Order of two Bloch levels at Γ in a hexagonal lattice with space group P6₃/mmc

A particle in the infinite continuum has H = −∇² + V, with

V = −C₁ − 0.4 C₂
C₁ = [sin x − sin y − sin(x − y)] sin z
C₂ = [sin 2x − sin 2y − sin(2x − 2y)] sin z

The coordinates are the phases bᵢ·r of the cell's reciprocal basis, so ∇² = ∂x² + ∂x∂y + ∂y² + 1.5∂z², with energies in units of ħ²b₁²/2m. Reciprocal vectors G = (h, j, l) have integer entries, and |G|² = h² + hj + j² + 1.5l².

At Bloch vector k = (0, 0, 0), sector A is even under (x, y, z) → (−y, −x, z), and odd under (−x, −x + y, z + π) and (y, −x + y, −z). Sector B is even under (x, y, −z + π) and (x − y, −y, z + π), and odd under (−x + y, y, z). Bound their lowest levels, E_A and E_B, and Δ = E_B − E_A.

Bounds are rounded outwards (lower ones down, upper ones up), and each term in a sum's upper bound is rounded up. Percentages, and bounds on Δ for this V, come from the printed numbers.

Term by term V ≥ −(1×3 + 0.4×3) = −4.2, and subdividing the cell proves V ≥ v = −2.18.

Sector A has symmetrized waves of kinetic energy 1, 1.5, 2.5, …, of which seven are needed.

function | kinetic energy t | mean square
f₁ = sin x − sin y − sin(x − y) | 1 | 3/2
f₂ = sin z | 1.5 | 1/2
f₃ = [cos x + cos y + cos(x − y)] sin z | 2.5 | 3/4
f₄ = [cos(2x − y) + cos(x − 2y) + cos(x + y)] sin z | 4.5 | 3/4
f₅ = [cos 2x + cos 2y + cos(2x − 2y)] sin z | 5.5 | 3/4
f₆ = [cos(3x − 2y) + cos(3x − y) + cos(2x − 3y) + cos(2x + y) + cos(x − 3y) + cos(x + 2y)] sin z | 8.5 | 3/2
f₇ = [cos 3x + cos 3y + cos(3x − 3y)] sin z | 10.5 | 3/4

C₁f₁ = (3/2) f₂ − f₃ + f₄ − (1/2) f₅
C₂f₁ = (1/2) f₃ − f₄ + (1/2) f₆ − (1/2) f₇
Vf₁ = −1.5 f₂ + 0.8 f₃ − 0.6 f₄ + 0.5 f₅ − 0.2 f₆ + 0.2 f₇

So f₁ has energy θ = 1, and squared couplings (after normalization) w₂ = 1.5²/3 = 0.75, w₃ = 0.8²/2 = 0.32, w₄ = 0.6²/2 = 0.18, w₅ = 0.5²/2 = 0.125, w₆ = 0.2² = 0.04 and w₇ = 0.2²/2 = 0.02. W = V − v is nonnegative with mean 2.18 in f₁, so Cauchy–Schwarz gives W ≥ |Wf₁⟩⟨Wf₁|/⟨f₁, Wf₁⟩ (Aronszajn). This rank-one term lifts the lowest level of −∇² + v from −1.18 to at least E, for any E between that and the next level, −0.68, at which Σ w/(t + v − E) ≤ 2.18²/(E + 1.18) − 2.18. At E = −0.77 the left side is 0.75/0.09 + 0.32/1.09 + 0.18/3.09 + 0.125/4.09 + 0.04/7.09 + 0.02/9.09 ≤ 8.334 + 0.294 + 0.059 + 0.031 + 0.006 + 0.003 = 8.727 and the right is at least 9.411, so E_A ≥ −0.77. V averages 0 in f₂, so f₁ + u f₂ has energy (1 − u + 0.5 u²)/(1 + (1/3) u²), and u = 1.3 gives E_A ≤ 0.35.

Sector B starts at t = 1, 2.5, 3, …, of which seven are needed.

function | t | mean square
g₁ = sin x + sin(x − y) | 1 | 1
g₂ = cos x sin z − cos(x − y) sin z | 2.5 | 1/2
g₃ = cos(x − 2y) sin z − cos(x + y) sin z | 4.5 | 1/2
g₄ = cos 2x sin z − cos(2x − 2y) sin z | 5.5 | 1/2
g₅ = cos(3x − 2y) sin z − cos(3x − y) sin z | 8.5 | 1/2
g₆ = cos(x − 3y) sin z − cos(x + 2y) sin z | 8.5 | 1/2
g₇ = cos 3x sin z − cos(3x − 3y) sin z | 10.5 | 1/2

C₁g₁ = (1/2) g₂ − (1/2) g₃ − (1/2) g₄
C₂g₁ = (1/2) g₂ − g₃ + (1/2) g₅ − (1/2) g₆ − (1/2) g₇
Vg₁ = −0.7 g₂ + 0.9 g₃ + 0.5 g₄ − 0.2 g₅ + 0.2 g₆ + 0.2 g₇

Here θ = 1, and w₂ = 0.7²/2 = 0.245, w₃ = 0.9²/2 = 0.405, w₄ = 0.5²/2 = 0.125, w₅ = 0.2²/2 = 0.02, w₆ = 0.2²/2 = 0.02 and w₇ = 0.2²/2 = 0.02. Now W has mean 2.18, and E = 0.12 lies between −1.18 and 0.32. The sum is 0.245/0.2 + 0.405/2.2 + 0.125/3.2 + 0.04/6.2 + 0.02/8.2 ≤ 1.225 + 0.185 + 0.040 + 0.007 + 0.003 = 1.460, against 2.18²/1.3 − 2.18 ≥ 1.475, so E_B ≥ 0.12. V averages 0 in g₂, so g₁ + u g₂ has energy (1 − 0.7 u + 1.25 u²)/(1 + 0.5 u²), and u = 0.42 gives E_B ≤ 0.86.

So far −0.23 ≤ Δ ≤ 1.63, which leaves the order open. Now let P project on a sector's n functions of least kinetic energy, listed above or not. Ritz's upper bound ignores the rest. Schur's lower bound keeps the couplings to them, but lowers V to −2.18 among them. Aronszajn's lowers W = V + 2.18 ≥ 0 to WP(PWP)⁻¹PW, and also bounds the second level, which Temple's inequality needs.

sector | n | Ritz (upper) | Schur | Aronszajn | Temple | (upper − best lower)/splitting | time
A | 1 | 1.00 | −1.10 | −0.77 | no bound | 344% | 3 ms
A | 3 | 0.26 | 0.12 | 0.13 | −0.11 | 25% | 4 ms
A | 8 | 0.1800 | 0.1713 | 0.1718 | 0.1438 | 1.6% | 4 ms
A | 18 | 0.17324 | 0.17296 | 0.17297 | 0.17099 | 0.052% | 5 ms
A | 40 | 0.17299865 | 0.17299850 | 0.17299850 | 0.17299607 | 2.9×10⁻⁵% | 8 ms
B | 1 | 1.00 | 0.00 | 0.12 | no bound | 171% | 4 ms
B | 4 | 0.84 | 0.55 | 0.58 | 0.11 | 50% | 4 ms
B | 11 | 0.698 | 0.684 | 0.685 | 0.636 | 2.5% | 3 ms
B | 27 | 0.68833 | 0.68799 | 0.68800 | 0.68513 | 0.064% | 5 ms
B | 64 | 0.6880362 | 0.6880339 | 0.6880339 | 0.6879974 | 0.00045% | 13 ms

Hence 0.51503525 ≤ Δ ≤ 0.51503770, and A is lower. Among all the levels at this k (uncertified), E_A is band 2 and E_B is shared by bands 3 and 4.

First-order perturbation theory gives Δ = 0, missing the splitting. Second order gives 1 − 0.75/0.5 − 0.32/1.5 − 0.18/3.5 − 0.125/4.5 − 0.04/7.5 − 0.02/9.5 ≈ −0.8000 for A, which is provably too low, by about 189% of |Δ|. For B it gives 1 − 0.245/1.5 − 0.405/3.5 − 0.125/4.5 − 0.04/7.5 − 0.02/9.5 ≈ 0.6857, which is provably too low, by about 0.45% of |Δ|.

By Hellmann–Feynman, ⟨C⟩ is a level's slope in that term's amplitude. Every term has mean 0 in f₁ and g₁. The means in the converged states are uncertified, and the last column is proved.

term | mean in state A | in state B | Δ without the term
C₁ | 1.18 | 0.43 | [−0.000001, 0.000001]
C₂ | −0.15 | 0.46 | [0.778, 0.779]